The saturation field of a Heisenberg magnet on a graph of six sites and eleven bonds

Site i has spin sᵢ and spin vector Sᵢ (ħ = 1). When −BΣᵢ Sᵢᶻ is added, the fully polarized state is a ground state exactly when B ≥ B*. Enclose B* for
  (a) H = S₁·S₂ + S₁·S₃ + S₁·S₄ + S₂·S₃ + S₂·S₄ + S₂·S₅ + S₃·S₅ + S₃·S₆ + S₄·S₅ + S₄·S₆ + S₅·S₆, with spin 2 on sites 1 and 6; 3/2 on sites 2, 3, 4 and 5
  (b) H = S₁·S₂ + S₁·S₃ + S₁·S₄ + S₂·S₃ + S₂·S₄ + S₂·S₅ + S₃·S₅ + S₃·S₆ + S₄·S₅ + S₄·S₆ + S₅·S₆, with spin 1 on sites 1 and 6; 1/2 on sites 2, 3, 4 and 5
  (c) H = S₁·S₂ + 2S₁·S₃ + 2S₁·S₄ + S₂·S₃ + S₂·S₄ + 2S₂·S₅ + S₃·S₅ + 2S₃·S₆ + S₄·S₅ + 2S₄·S₆ + S₅·S₆, with spin 3/2 on sites 1, 2, 5 and 6; 1/2 on sites 3 and 4

Bounds are rounded outwards (lower ones down, upper ones up). Percentages come from the rounded numbers as printed.

(a) Put nᵢ = sᵢ − Sᵢᶻ ≥ 0 and let J be the couplings. Counted from the polarized state, the energy is Σ Jnᵢnⱼ + Σ (B − Σⱼ Jsⱼ)nᵢ plus the transverse exchange. With |A|² = A†A, that exchange is the cross part of W/2, where
  W = (1/44)|11S₁⁺ + 4S₂⁺ + 4S₃⁺ + 4S₄⁺|² + (1/44)|4S₃⁺ + 4S₄⁺ + 4S₅⁺ + 11S₆⁺|² + (1/154)|7S₂⁺ + 14S₃⁺ − 8S₄⁺ + 7S₅⁺|² + (1/42)|7S₂⁺ + 6S₄⁺ + 7S₅⁺|² + (16/33)|S₂⁺ − S₅⁺|².
The rest of W is Σ κᵢSᵢ⁻Sᵢ⁺, and Sᵢ⁻Sᵢ⁺ = nᵢ(2sᵢ + 1 − nᵢ) ≤ 2sᵢnᵢ. Both W and Σ Jnᵢnⱼ are nonnegative and can be dropped. So no number of flips lowers the energy once B ≥ Σⱼ Jsⱼ + κᵢsᵢ at every site:
site | Σⱼ Jsⱼ | κᵢ | field
1 | 9/2 | 11/4 | 10
2 | 13/2 | 4/11 + 7/22 + 7/6 + 16/33 = 7/3 | 10
3 | 7 | 4/11 + 4/11 + 14/11 = 2 | 10
4 | 7 | 4/11 + 4/11 + 32/77 + 6/7 = 2 | 10
5 | 13/2 | 4/11 + 7/22 + 7/6 + 16/33 = 7/3 | 10
6 | 9/2 | 11/4 | 10
So B* ≤ 10.

One magnon, made by Σ uᵢSᵢ⁻, lowers the energy if B < Σ Jsᵢsⱼ(uᵢ − uⱼ)²/Σ sᵢuᵢ². With u = (−2, −2, 5, 5, −2, −2),
  B* ≥ [21·7²]/[7·2² + 3·5²] = 1029/103 ≥ 9.9902.

Hence 9.9902 ≤ B* ≤ 10, a gap of 0.098% of the lower bound. Numerically (uncertified) B* ≈ 10.00000, so the lower bound has all of the slack.

(b) Now
  W = (1/10)|5S₁⁺ + 2S₂⁺ + 2S₃⁺ + 2S₄⁺|² + (1/10)|2S₃⁺ + 2S₄⁺ + 2S₅⁺ + 5S₆⁺|² + (1/30)|3S₂⁺ + 6S₃⁺ − 4S₄⁺ + 3S₅⁺|² + (1/6)|3S₂⁺ + 2S₄⁺ + 3S₅⁺|² + (4/5)|S₂⁺ − S₅⁺|².
It is enough that B reach these fields:
site | Σⱼ Jsⱼ | κᵢ | field
1 | 3/2 | 5/2 | 4
2 | 5/2 | 2/5 + 3/10 + 3/2 + 4/5 = 3 | 4
3 | 3 | 2/5 + 2/5 + 6/5 = 2 | 4
4 | 3 | 2/5 + 2/5 + 8/15 + 2/3 = 2 | 4
5 | 5/2 | 2/5 + 3/10 + 3/2 + 4/5 = 3 | 4
6 | 3/2 | 5/2 | 4
So B* ≤ 4.

With u = (−1, −1, 3, 3, −1, −1),
  B* ≥ [3·4²]/[3·1² + 3²] = 4. The bounds meet, so B* = 4.

(c) Now
  W = (1/5)|5S₁⁺ + S₂⁺ + 2S₃⁺ + 2S₄⁺|² + (1/5)|2S₃⁺ + 2S₄⁺ + S₅⁺ + 5S₆⁺|² + (1/60)|3S₂⁺ + 12S₃⁺ − 8S₄⁺ + 3S₅⁺|² + (1/12)|3S₂⁺ + 4S₄⁺ + 3S₅⁺|² + (11/210)|7S₂⁺ + 3S₅⁺|² + (44/21)|S₅⁺|².
It is enough that B reach these fields:
site | Σⱼ Jsⱼ | κᵢ | field
1 | 7/2 | 5 | 11
2 | 11/2 | 1/5 + 3/20 + 3/4 + 77/30 = 11/3 | 11
3 | 9 | 4/5 + 4/5 + 12/5 = 4 | 11
4 | 9 | 4/5 + 4/5 + 16/15 + 4/3 = 4 | 11
5 | 11/2 | 1/5 + 3/20 + 3/4 + 33/70 + 44/21 = 11/3 | 11
6 | 7/2 | 5 | 11
So B* ≤ 11.

With u = (−2, −1, 8, 8, −1, −2),
  B* ≥ [(9/2)·1² + 6·10² + 3·9²]/[3·2² + 3·1² + 8²] = 1695/158 ≥ 10.7278.

Hence 10.7278 ≤ B* ≤ 11, a gap of 2.5% of the lower bound. Numerically B* ≈ 10.7787, so the upper bound has 81% of the slack.